CH₃ torsion in thioacetaldehyde: the A–E splitting

The CH₃ group of thioacetaldehyde (SMILES CC=S) turns about its C–C bond. In cm⁻¹, on 2π-periodic functions,

H = −6.85 d²/dφ² + V, V = 587(1 − cos 3φ)/2 − 9(1 − cos 6φ)/2.

V was fitted to MP2/def2-TZVPP energies along a relaxed scan, and F = 6.85 comes from the reduced moment of inertia; the rounded numbers define H.

H mixes the waves exp(imφ) only within a class of m modulo 3. Let E_A and E_E be the lowest levels for m ≡ 0 and m ≡ 1, and bound δ = E_E − E_A. All claims are about this model, not about experiment.

Bounds, including derived ones, are rounded outwards (lower ones down, upper ones up). Widths, ratios and the difference of two Ritz values come from the printed numbers.

With c = cos 3φ, V = 284.5 − 293.5c + 9c² ≥ 0. The positive function exp(bc) has local energy Hψ/ψ = V + 61.65(bc − b²(1 − c²)). At b = 1.37 that is 168.7891 − 209.0395c + 124.7109c², least at c = 0.838, so by Barta's inequality both levels are at least 81.19.

In plane waves the diagonal is 6.85m² + 289, and m is coupled to m ± 3 by −146.75 and to m ± 6 by 2.25. For E_E keep the 5 waves m = −5, −2, 1, 4, 7, whose diagonal entries are 460.25, 316.4, 295.85, 398.6, 624.65. The lowest eigenvector of this block is about (0.229, 0.587, 0.678, 0.366, 0.098), and gives E_E ≤ 90.87.

Since V ≥ 0 and E_E ≤ 90.9, on the omitted waves H − E_E is at least the diagonal matrix 6.85m² − 90.9, which is 347.5 at m = −8, 594.1 at m = 10, 737.95 at m = −11 and 1066.75 at m = 13, and larger beyond. Eliminating them (a Schur complement) therefore takes at most Σₘ H_am H_mb/(6.85m² − 90.9) from the block, as a matrix in a and b. The corners lose 146.75²/347.5 + 2.25²/737.95 = 61.980 at m = −5 and 146.75²/594.1 + 2.25²/1066.75 = 36.254 at m = 7; the off-diagonal entries beside them lose −0.950 and −0.556, and the diagonal loses 0.0146 at m = −2 and 0.00852 at m = 4. With 86.94 subtracted from its diagonal, the lowered block has the positive pivots 311.3, 161.2, 77.18, 40.28, 0.94. So E_E ≥ 86.94.

Keeping more waves of least |m| in each class gives:

waves | E_A | E_E | δ | width/final δ | time
1 | ≤ 289.0 | ≤ 295.9 | no bound | – | 1 ms
3 | [31, 111] | [−120, 115] | [−231, 84] | 46000 | 7 ms
5 | [87.91, 90.14] | [86.94, 90.87] | [−3.2, 3.0] | 900 | 20 ms
7 | [88.783, 88.823] | [88.775, 88.862] | [−0.05, 0.08] | 19 | 30 ms
9 | [88.79310, 88.79339] | [88.79988, 88.80071] | [0.0064, 0.0077] | 0.19 | 40 ms
11 | [88.79314665, 88.79314752] | [88.8000328, 88.8000363] | [0.0068852, 0.0068897] | 0.00065 | 60 ms
13 | [88.793146755, 88.793146757] | [88.800033323, 88.800033330] | [0.006886566, 0.006886575] | 1.3×10⁻⁶ | 90 ms

With 1 wave the omitted floor, 61.65 at |m| = 3, is not above the rounded upper bound 289, so E_A has no Schur bound. Barta's bound misses E_A by 7.6, or 1100 times δ, and the Schur bound overtakes it with 5 waves. The two levels' brackets separate with 9 waves. The difference of two Ritz values is no bound: with 7 waves it is 0.039. For thioacetaldehyde the splitting is 206.45 to 206.46 MHz, 0.00101 of the free rotor's value 6.85 cm⁻¹.

Changing one thing at a time:

change | waves | E_A | δ | lower end/0.006886566
CD₃ (F = 4.15) | 15 | [69.732, 69.733] | [0.0001903, 0.0001904] | 0.0276
CT₃ (F = 3.22) | 17 | [61.645, 61.646] | [2.151×10⁻⁵, 2.152×10⁻⁵] | 0.00312
cos 6φ term dropped | 13 | [91.079, 91.080] | [0.00645657, 0.00645661] | 0.938
coefficient 587 lowered to 500 | 11 | [81.298, 81.299] | [0.01571, 0.01572] | 2.28
coefficient 587 raised to 680 | 13 | [96.192, 96.193] | [0.003012, 0.003013] | 0.437

Without the term in cos 6φ H is Mathieu's operator with q = 587/61.65 ≈ 9.52149. The deep-well formula 369.9·√(2/π)·q^(3/4)·exp(−4√q) gives 0.006977, which is 1.08 times the certified 0.00645657.

Gaps and ratios use the printed bounds unless stated. Intermediate decimals and uncertified values are each rounded from full precision. The final splitting is the row with 13 waves.